Ground-state phase diagram of the Ising model on the three-layer fcc(111) film

The infinite three-layer fcc(111) film consists of the integer points (x, y, z) with x − y ≡ z mod 3 and z = 0, 2 (type A) or 1 (type B), with metric R² = x² + xy + y² + 2z². Each site has a spin σ = ±1, and H = Σ J σᵢσⱼ + Σ Y σᵢσⱼσₖσₗ, counting each pair once, with couplings labelled by symmetry class. Y acts on every image of the regular tetrahedron (2,−1,0), (0,0,0), (1,1,0), (1,0,1) (2/3 per site).

class | R² | example | pairs per site
1 | 3 | (0,0,0) to (1,1,0), A–A | 2
1′ | 3 | (0,0,0) to (1,0,1), A–B | 2
1″ | 3 | (1,0,1) to (0,2,1), B–B | 1

Bound the ground-state energy per site, E₀, for all real J₁, J₁′, J₁″ and Y.

With spatial averages C = ⟨σᵢσⱼ⟩ and U = ⟨σᵢσⱼσₖσₗ⟩, the energy per site is E = 2J₁C₁ + 2J₁′C₁′ + J₁″C₁″ + (2/3)YU. An inequality that holds in every state of a small cluster can be averaged over all the cluster's symmetry images. That makes it a linear constraint on these moments in any configuration, periodic or not. Below, a, b, c, … are the values on a cluster's sites, in order, and brackets give the classes of their pairs.

On the equilateral triangle a (0,0,0), b (0,−1,1), c (1,0,1) [ab, ac in class 1′; bc in 1″], ⟨(b+c−a)²⟩ = 3 − 4C₁′ + 2C₁″ ≥ 1, as the sum is odd, so L₁ = 1 − 2C₁′ + C₁″ ≥ 0.
On the equilateral triangle a (1,0,1), b (2,1,1), c (0,2,1) [all pairs in class 1″], (a+b+c)² ≥ 1 gives L₂ = 1 + 3C₁″ ≥ 0.
On the sites of L₁, (a+b+c)² ≥ 1 gives L₃ = 1 + 2C₁′ + C₁″ ≥ 0.
On the regular tetrahedron a (2,−1,0), b (0,0,0), c (1,1,0), d (1,0,1), add these lines, whose means follow the arrows:
  −(ab + ac + bc) → −3C₁
  −(ad + bd + cd) → −3C₁′
  3abcd → 3U
Over 2⁴ states the least sum is −3, so L₄ = 1 − C₁ − C₁′ + U ≥ 0.
On the sites of L₄, add:
  −(ab + ac + bc) → −3C₁
  ad + bd + cd → 3C₁′
  −3abcd → −3U
Over 2⁴ states the least sum is −3, so L₅ = 1 − C₁ + C₁′ − U ≥ 0.
On the regular tetrahedron a (2,−1,0), b (0,0,0), c (1,1,0), d (1,0,1) [ab, ac, bc in 1; ad, bd, cd in 1′; abcd in U], ⟨(1−a)(1−b)(1−c)(1+d) + (1+a)(1+b)(1+c)(1−d)⟩ = 2 + 6C₁ − 6C₁′ − 2U, so L₆ = 1 + 3C₁ − 3C₁′ − U ≥ 0.
On the sites of L₆, ⟨(1−a)(1−b)(1−c)(1−d) + (1+a)(1+b)(1+c)(1+d)⟩ = 2 + 6C₁ + 6C₁′ + 2U, so L₇ = 1 + 3C₁ + 3C₁′ + U ≥ 0.

These, with the obvious 1 − C₁″ ≥ 0, enclose a polytope with 10 vertices. As E is linear, its least value at a vertex bounds E₀ from below.

vertex | k with Lₖ = 0 | C₁ | C₁′ | C₁″ | U | E
I | 1, 4, 5, 6 | 1 | 1 | 1 | 1 | (6J₁ + 6J₁′ + 3J₁″ + 2Y)/3
II | 3, 4, 5, 7 | 1 | −1 | 1 | −1 | (6J₁ − 6J₁′ + 3J₁″ − 2Y)/3
III | 1, 2, 4, 6, 7 | −1/3 | 1/3 | −1/3 | −1 | (2J₁′ − 2J₁ − J₁″ − 2Y)/3
IV | 2, 3, 5, 6, 7 | −1/3 | −1/3 | −1/3 | 1 | (2Y − 2J₁ − 2J₁′ − J₁″)/3
V | 1, 2, 4, 5 | 1 | 1/3 | −1/3 | 1/3 | (18J₁ + 6J₁′ − 3J₁″ + 2Y)/9
VI | 2, 3, 4, 5 | 1 | −1/3 | −1/3 | −1/3 | (18J₁ − 6J₁′ − 3J₁″ − 2Y)/9
VII | 4, 6, 7 | −1/3 | 1/3 | 1 | −1 | (2J₁′ + 3J₁″ − 2J₁ − 2Y)/3
VIII | 5, 6, 7 | −1/3 | −1/3 | 1 | 1 | (3J₁″ + 2Y − 2J₁ − 2J₁′)/3
IX | 1, 2, 5, 6 | 1/3 | 1/3 | −1/3 | 1 | (2J₁ + 2J₁′ − J₁″ + 2Y)/3
X | 2, 3, 4, 7 | 1/3 | −1/3 | −1/3 | −1 | (2J₁ − 2J₁′ − J₁″ − 2Y)/3

Periodic structures realize these:
I: σ = +1 everywhere.
II: σ = −1 on type A and σ = +1 on type B.
III: σ = −1 only where x + y + z ≡ 0 mod 2 (6-site cell).
IV: σ = −1 only where x + y ≡ 0 mod 2 (6-site cell).
V: σ = +1 only where 3x + z ≡ 1 mod 9 (9-site cell).
VI: σ = +1 only where 3x + z ≡ 1, 4 mod 9 (9-site cell).
VII: σ = −1 only where 3x + z ≡ 0, 8 mod 9 (9-site cell).
VIII: σ = +1 only where 3x + z ≡ 0, 2, 5, 6 mod 9 (9-site cell).
IX: σ = −1 only where 3x + 3y + z ≡ 0, 1, 2, 3, 4, 5, 6, 8, 10, 19, 21, 23 mod 24 (24-site cell).
X: σ = −1 only where 3x + 3y + z ≡ 0, 1, 2, 3, 5, 6, 8, 9, 10, 11, 16, 19 mod 24 (24-site cell).

As all 10 are realized, the bound is always exact. A realized vertex is a ground state wherever no adjacent vertex (in brackets) is lower, for example:
VIII: J₁ + J₁′ ≥ 0 (I), 2J₁ ≥ J₁′ + Y (II), J₁″ ≤ 0 (IV), J₁′ ≥ Y (VII).
IX: J₁ + J₁′ + J₁″ ≥ 0 (I), J₁ + Y ≤ 0 (III), J₁ + J₁′ ≤ 0 (IV), 3J₁ ≥ Y (V).
X: J₁ + J₁″ ≥ J₁′ (II), J₁′ ≥ J₁ (III), Y ≥ J₁ (IV), 3J₁ + Y ≥ 0 (VI).

The last table starts from the box in which each moment has its own range, and admits the Lₖ by cluster size. It counts the region's vertices and those that a structure realizes. The searches whose results were kept took 0.06 s, with candidate clusters and inequalities already listed.

inequalities | vertices | realized | relative volume
none | 16 | 2 | 11.0
up to 3 sites | 16 | 2 | 4.91
up to 4 sites | 10 | 10 | 1.00